Ising model on the oblique lattice, with J₁, J₂, J₃, J₅, J₅′ and J₇

The infinite oblique lattice consists of the integer points (x, y), with metric R² = 3x² + 2xy + 4y². Each site has a spin σ = ±1, and H = Σ J σᵢσⱼ, counting each pair once, with couplings labelled by symmetry class.

class | R² | example | pairs per site
1 | 3 | (0,0) to (1,0) | 1
2 | 4 | (0,0) to (0,1) | 1
3 | 5 | (1,0) to (0,1) | 1
5 | 12 | (2,0) to (0,1), no site at its midpoint | 1
5′ | 12 | (0,0) to (2,0), a site at its midpoint | 1
7 | 16 | (0,0) to (0,2) | 1

Bound the ground-state energy per site, E₀, for (J₁, J₂, J₃, J₅, J₅′, J₇) = (4, −2, −1, 1, 1, 1), (−10, 6, −2, −3, 3, 2), (−4, 2, 3, −1, 1, 2), (−5, −2, 2, 1, 1, 1) and (4, 3, 2, −1, 1, −1).

With spatial averages C = ⟨σᵢσⱼ⟩, the energy per site is E = J₁C₁ + J₂C₂ + J₃C₃ + J₅C₅ + J₅′C₅′ + J₇C₇. An inequality that holds in every state of a small cluster can be averaged over all the cluster's symmetry images. That makes it a linear constraint on these moments in any configuration, periodic or not. Below, a, b, c, … are the values on a cluster's sites, in order, and brackets give the classes of their pairs. Each step adds a constraint that the last optimum violates, and minimizes E again. The steps were picked from a wider search, with the final certificate known.

For (4, −2, −1, 1, 1, 1), E = 4C₁ − 2C₂ − C₃ + C₅ + C₅′ + C₇. Term by term, E ≥ −10 at the moments (C₁, C₂, C₃, C₅, C₅′, C₇) = (−1, 1, 1, −1, −1, −1).
On the straight row a (0,0), b (0,1), c (0,2) [ab, bc in class 2; ac in 7], ⟨(a−b+c)²⟩ = 3 − 4C₂ + 2C₇ ≥ 1, as the sum is odd, so L₁ = 1 − 2C₂ + C₇ ≥ 0. It was −2 at the last optimum; now linear programming gives E ≥ −8 at (−1, 1, 1, −1, −1, 1).
On the straight row a (0,0), b (1,0), c (2,0) [ab, bc in 1; ac in 5′], (a+b+c)² ≥ 1 gives L₂ = 1 + 2C₁ + C₅′ ≥ 0. It was −2; now E ≥ −6 at (−1, 1, 1, −1, 1, 1).
On (0,0), (1,0), (0,1) [ab in 1; ac in 2; bc in 3], (a+b−c)² ≥ 1 gives L₃ = 1 + C₁ − C₂ − C₃ ≥ 0. It was −2; now E ≥ −5 at (−1, 0, 0, −1, 1, −1).
On (1,0), (2,0), (0,1) [ab in 1; ac in 3; bc in 5], (a+b+c)² ≥ 1 gives L₄ = 1 + C₁ + C₃ + C₅ ≥ 0. It was −1; now E ≥ −9/2 at (−1/2, 0, 1/2, −1, 0, −1).
The certificate is E + 9/2 = (1/4)L₁ + L₂ + (3/2)L₃ + (1/2)L₄ + (1/2)(1 + C₅) + (3/4)(1 + C₇), in which no term is negative. From above, a search of periodic cells suggests σ = −1 only where x − 2y ≡ 0, 1, 3, 6 mod 8 (8-site cell). Per cell 6 of 8, 4 of 8, 2 of 8, 8 of 8, 4 of 8 and 8 of 8 pairs are antiparallel, which matches the optimum, so E₀ = −9/2.
Relative to the ordering energy (a uniformly random configuration’s energy minus this one’s), 9/2, the gap went 122%, 78%, 33%, 11%, 0, and dropping one constraint reopens it to 11% (L₁), 33% (L₂), 33% (L₃) or 11% (L₄). For general couplings the multipliers are (J₃ + 2J₅′ − J₁ − 2J₂)/4 on L₁, J₅′ on L₂, (J₁ − J₃ − 2J₅′)/2 on L₃, (J₁ + J₃ − 2J₅′)/2 on L₄, (2J₅ + 2J₅′ − J₁ − J₃)/2 on (1 + C₅) and (J₁ + 2J₂ − J₃ − 2J₅′ + 4J₇)/4 on (1 + C₇). Varying J₂ alone, the proof holds for −7/2 ≤ J₂ ≤ −3/2. Below −7/2 the structure is beaten by σ = −1 only where x ≡ 0, 1 mod 4 (4-site cell), with moments (0, 1, 0, −1, −1, 1).

For (−10, 6, −2, −3, 3, 2), E = −10C₁ + 6C₂ − 2C₃ − 3C₅ + 3C₅′ + 2C₇. With L₁ to L₄, E ≥ −26 at (1, −1, 1, 1, −1, −1).
On the sites of L₂, (a−b+c)² ≥ 1 gives L₅ = 1 − 2C₁ + C₅′ ≥ 0. It was −2; now E ≥ −20 at (1, −1, 1, 1, 1, −1).
On the sites of L₃, (a−b+c)² ≥ 1 gives L₆ = 1 − C₁ + C₂ − C₃ ≥ 0. It was −2; now E ≥ −16 at (1, −1, −1, 1, 1, −1).
On the sites of L₁, (a+b+c)² ≥ 1 gives L₇ = 1 + 2C₂ + C₇ ≥ 0. It was −2; now E ≥ −12 at (1, −1, −1, 1, 1, 1).
On the sites of L₄, (a−b+c)² ≥ 1 gives L₈ = 1 − C₁ + C₃ − C₅ ≥ 0. It was −2; now E ≥ −11 at (1/2, 0, 1/2, 1, 0, −1).
The certificate is E + 11 = 3L₅ + 3L₆ + (3/2)L₇ + L₈ + 2(1 − C₅) + (1/2)(1 + C₇). Take σ = −1 only where x + 2y ≡ 0, 1, 2, 3 mod 8 (8-site cell). Per cell 2 of 8, 4 of 8, 2 of 8, 0 of 8, 4 of 8 and 8 of 8 pairs are antiparallel, which matches the optimum, so E₀ = −11.
Relative to the ordering energy, 11, the gap went 136%, 82%, 45%, 9.1%, 0, and dropping one constraint reopens it to 36% (L₅), 45% (L₆), 27% (L₇) or 9.1% (L₈). The simpler choice of σ = −1 only where x + 2y ≡ 0, 1 mod 4 (4-site cell) has moments (0, −1, 0, 1, −1, 1), so the certificate's nonzero term is 1 + C₇ = 2, and it lies (1/2)·2 = 1 above the lower bound.

For (−4, 2, 3, −1, 1, 2), E = −4C₁ + 2C₂ + 3C₃ − C₅ + C₅′ + 2C₇. With L₁ to L₈, E ≥ −7 at (1, 0, −1, −1, 1, −1).
On the sites of L₃, (b+c−a)² ≥ 1 gives L₉ = 1 − C₁ − C₂ + C₃ ≥ 0. It was −1; now E ≥ −6 at (0, 0, −1, 0, −1, −1).
The certificate is E + 6 = L₅ + (3/2)L₇ + L₈ + L₉ + (1 + C₃) + (1/2)(1 + C₇). Take σ = −1 only where x − y ≡ 0, 1 mod 4 (4-site cell). Per cell 2 of 4, 2 of 4, 4 of 4, 2 of 4, 4 of 4 and 4 of 4 pairs are antiparallel, which matches the optimum, so E₀ = −6.
Relative to the ordering energy, 6, the gap went 17%, 0, and dropping one constraint reopens it to 17% (L₅), 50% (L₇), 17% (L₈) or 17% (L₉). As C₁ = −(1/2)L₇ − L₉ + (1 + C₃) + (1/2)(1 + C₇), any configuration within ε of E₀ has −ε ≤ C₁ ≤ ε.

For (−5, −2, 2, 1, 1, 1), E = −5C₁ − 2C₂ + 2C₃ + C₅ + C₅′ + C₇. With L₁ to L₉, E ≥ −6 at (1, 0, 0, −1, 1, −1).
On the sites of L₄, (b+c−a)² ≥ 1 gives L₁₀ = 1 − C₁ − C₃ + C₅ ≥ 0. It was −1; now E ≥ −11/2 at (1/2, 0, −1/2, −1, 0, −1).
The certificate is E + 11/2 = L₅ + (1/4)L₇ + (5/2)L₉ + (1/2)L₁₀ + (1/2)(1 + C₅) + (3/4)(1 + C₇). Take σ = −1 only where x − 2y ≡ 0, 1, 2, 3 mod 8 (8-site cell). Per cell 2 of 8, 4 of 8, 6 of 8, 8 of 8, 4 of 8 and 8 of 8 pairs are antiparallel, which matches the optimum, so E₀ = −11/2.
Relative to the ordering energy, 11/2, the gap went 9.1%, 0, and dropping one constraint reopens it to 27% (L₅), 9.1% (L₇), 45% (L₉) or 9.1% (L₁₀). For general couplings the multipliers are J₅′ on L₅, (2J₂ + J₃ − J₁ − 2J₅′)/4 on L₇, (J₃ − J₁ − 2J₅′)/2 on L₉, (−J₁ − J₃ − 2J₅′)/2 on L₁₀, (J₁ + J₃ + 2J₅ + 2J₅′)/2 on (1 + C₅) and (J₁ − 2J₂ − J₃ + 2J₅′ + 4J₇)/4 on (1 + C₇). Varying J₃ alone, the proof holds for 1 ≤ J₃ ≤ 3. Below 1 the structure is beaten by σ = −1 only where y ≡ 0, 1 mod 4 (4-site cell), with moments (1, 0, 0, 0, 1, −1).

For (4, 3, 2, −1, 1, −1), E = 4C₁ + 3C₂ + 2C₃ − C₅ + C₅′ − C₇. With L₁ to L₁₀, E ≥ −10 at (−1, −1, −1, 1, 1, 1).
On the sites of L₃, (a+b+c)² ≥ 1 gives L₁₁ = 1 + C₁ + C₂ + C₃ ≥ 0. It was −2; now E ≥ −6 at (−1, −1, 1, 1, 1, 1).
The certificate is E + 6 = L₂ + 2L₁₁ + (1 + C₂) + (1 − C₅) + (1 − C₇). Take σ = −1 only where x + 2y ≡ 0, 1 mod 4 (4-site cell). Per cell 2 of 4, 4 of 4, 2 of 4, 0 of 4, 4 of 4 and 0 of 4 pairs are antiparallel, and the moments are (0, −1, 0, 1, −1, 1), so E₀ = −6.
Relative to the ordering energy, 6, the gap went 67%, 0, and dropping one constraint reopens it to 33% (L₂) or 67% (L₁₁). The simpler choice of σ = −1 only where x ≡ 0 mod 2 (2-site cell) has moments (−1, 1, −1, 1, 1, 1), so the certificate's nonzero term is 1 + C₂ = 2, and it lies 2 above the lower bound.

The searches whose results were kept took 0.01 s, with candidate clusters and inequalities already listed.